Free energy of the spin-½ Heisenberg antiferromagnet on the bilayer square lattice at T = 3

The infinite bilayer square lattice has sites A and B in each cell (x,y). The bonds are A–A(1,0), A–A(0,1), A–B, B–B(1,0), B–B(0,1) and their translates, where a bare letter means cell 0. Each site has Pauli matrices σ = (X, Y, Z), and H is the sum of σᵢ·σⱼ over bonds. Bound f = −T ln tr e^(−H/T) per site.

Bounds are rounded outwards (lower ones down, upper ones up). Gaps and their scale Δ come from the printed numbers, and Δ is rounded up.

Cover the lattice with copies of a tile of N sites. The product of their Gibbs states gives Nf ≤ −T ln tr e^(−H_tile/T) + ⟨cut bonds⟩ (Gibbs–Bogoliubov). For a lower bound, put bonds related by H's symmetries in one class, and divide each coupling in the tile by the share of its class that the tiles keep. H is then the mean of that tiling's symmetric images, and as f is concave in H, Nf is at least the scaled tile's free energy.

The tile 1 = A, 2 = B has these levels.
total spin 0: −3
total spin 1: 1
The trace is e^(1) + 3e^(−1/3) ≈ 4.8679, and the cut bonds average zero, so f ≤ −2.3739. It lacks a class of bond, and so gives no lower bound.

The tile 1 = A(0,−1), 2 = B(0,−1), 3 = A, 4 = B, repeated by (1,0) and (0,2), has these levels.
total spin 0: −8, 0
total spin 1: −4, 0 (×2)
total spin 2: 4
The trace is e^(8/3) + 3e^(4/3) + 7 + 5e^(−4/3) ≈ 34.09, so f ≤ −2.6467. Scaling 1–3, 2–4 by 4 makes the trace e^(8.14074) + 3e^(10/3) + 3e^(2) + e^(−1.47) + 3e^(−2) + 5e^(−10/3) ≈ 3538.5, so f ≥ −6.1286.

The tile 1 = A(0,−1), 2 = B(0,−1), 3 = A, 4 = B, 5 = A(0,1), 6 = B(0,1), repeated by (1,0) and (0,3), has these levels.
total spin 0: the characteristic polynomial has the factor E³ + 15E² + 27E − 51, and the levels are −12.518, −5, −3.611, −1, 1.128
total spin 1: the characteristic polynomial has the factor E⁴ + 10E³ − 8E² − 138E + 7, and the levels are −9.241, −2 − √17, −5, −4.296, −3, 0.051, 1, −2 + √17, 3.486
total spin 2: −3, 1 (×2), 3, 5
total spin 3: 7
With them unrounded, the trace is e^(4.17) + 3e^(3.08) + 3e^(2.04) + 4e^(5/3) + 3e^(1.43) + … ≈ 232.3, so f ≤ −2.7240. Scaling 1–3, 2–4, 3–5, 4–6 by 3 makes the trace e^(9.146) + 3e^(7.881) + 4e^(13/3) + 3e^(4.18) + e^(3) + … ≈ 17998, so f ≥ −4.8991.

These are the bounds from the most compact tiles found, with times that leave out that search.
N | bonds kept | f ≥ | f ≤ | time
2 | 1 of 5 | – | −2.3739 | <0.01 s
4 | 4 of 10 | −6.1286 | −2.6467 | <0.01 s
6 | 7 of 15 | −4.8991 | −2.7240 | 0.02 s
8 | 12 of 20 | −4.3610 | −2.9105 | 0.03 s
12 | 20 of 30 | −4.0598 | −2.9876 | 2 s

Now order the sites by y, then x, then letter. Give each a shield, a few earlier sites, and let h be its bonds to earlier sites. By strong subadditivity, f is at least the mean over sites of ⟨h⟩ − T[S(site and shield) − S(shield)]. Each term alone is at least −T ln λmax(R), where R is e^(−h/T) traced over the site.
A has the earlier neighbours A(−1,0), A(0,−1), and R has eigenvalues 2.000, 3.214 (×3). Its shield then grows by B(−1,0), A(1,−1), B(0,−1), B(1,−1).
B has the earlier neighbours A, B(−1,0), B(0,−1), and R has eigenvalues 2.434 (×4), 4.431 (×4). Its shield then grows by B(1,−1), B(2,−1), A(1,−1).
So −(3/2) ln(3.214 × 4.431) gives f ≥ −3.99. The Markov entropy decomposition instead minimizes that mean over density matrices that agree wherever their images under H's symmetries overlap, with shields grown to k sites. Its gap to the best tiling's f ≤ −2.9876 is given relative to Δ = 1.51, the most that the best lower bound lets f lie below −T ln 2.
k | unknown averages | f ≥ | gap/Δ | time
2 | 7 | −3.9838 | 66% | 0.2 s
3 | 12 | −3.8547 | 57% | 0.2 s
4 | 38 | −3.7007 | 47% | 0.4 s
5 | 158 | −3.6227 | 42% | 2 s
6 | 502 | −3.5864 | 40% | 9 s

These are some uncertified averages in the density matrices that attain those bounds, with a dash where none of them holds the sites.
average | k = 2 | k = 3 | k = 6
⟨XX⟩ on A, A(1,0) | −0.460 | −0.453 | −0.406
⟨XX⟩ on A, B | −0.461 | −0.432 | −0.398
⟨ZZ⟩ on A, B(−1,0) | 0.333 | 0.268 | 0.227
⟨ZZ⟩ on A(−1,0), A(0,−1) | 0.333 | 0.333 | 0.225
⟨ZZ⟩ on A(0,−1), B(−1,0) | – | −0.447 | −0.214

With translations as the only lattice symmetry, k = 5 gives −3.6430. For comparison, the high-temperature series −T ln 2 − (15/4)T⁻¹ − (5/2)T⁻² + (37/8)T⁻³ is no bound. It is set beside the bounds on f here.
T | k = 5 ≥ | tiles ≤ | series
12 | −8.651 | −8.536 | −8.645
6 | −4.872 | −4.610 | −4.832
3 | −3.623 | −2.987 | −3.436
3/2 | −3.632 | −2.574 | −3.280
3/4 | −3.801 | −2.515 | 0.999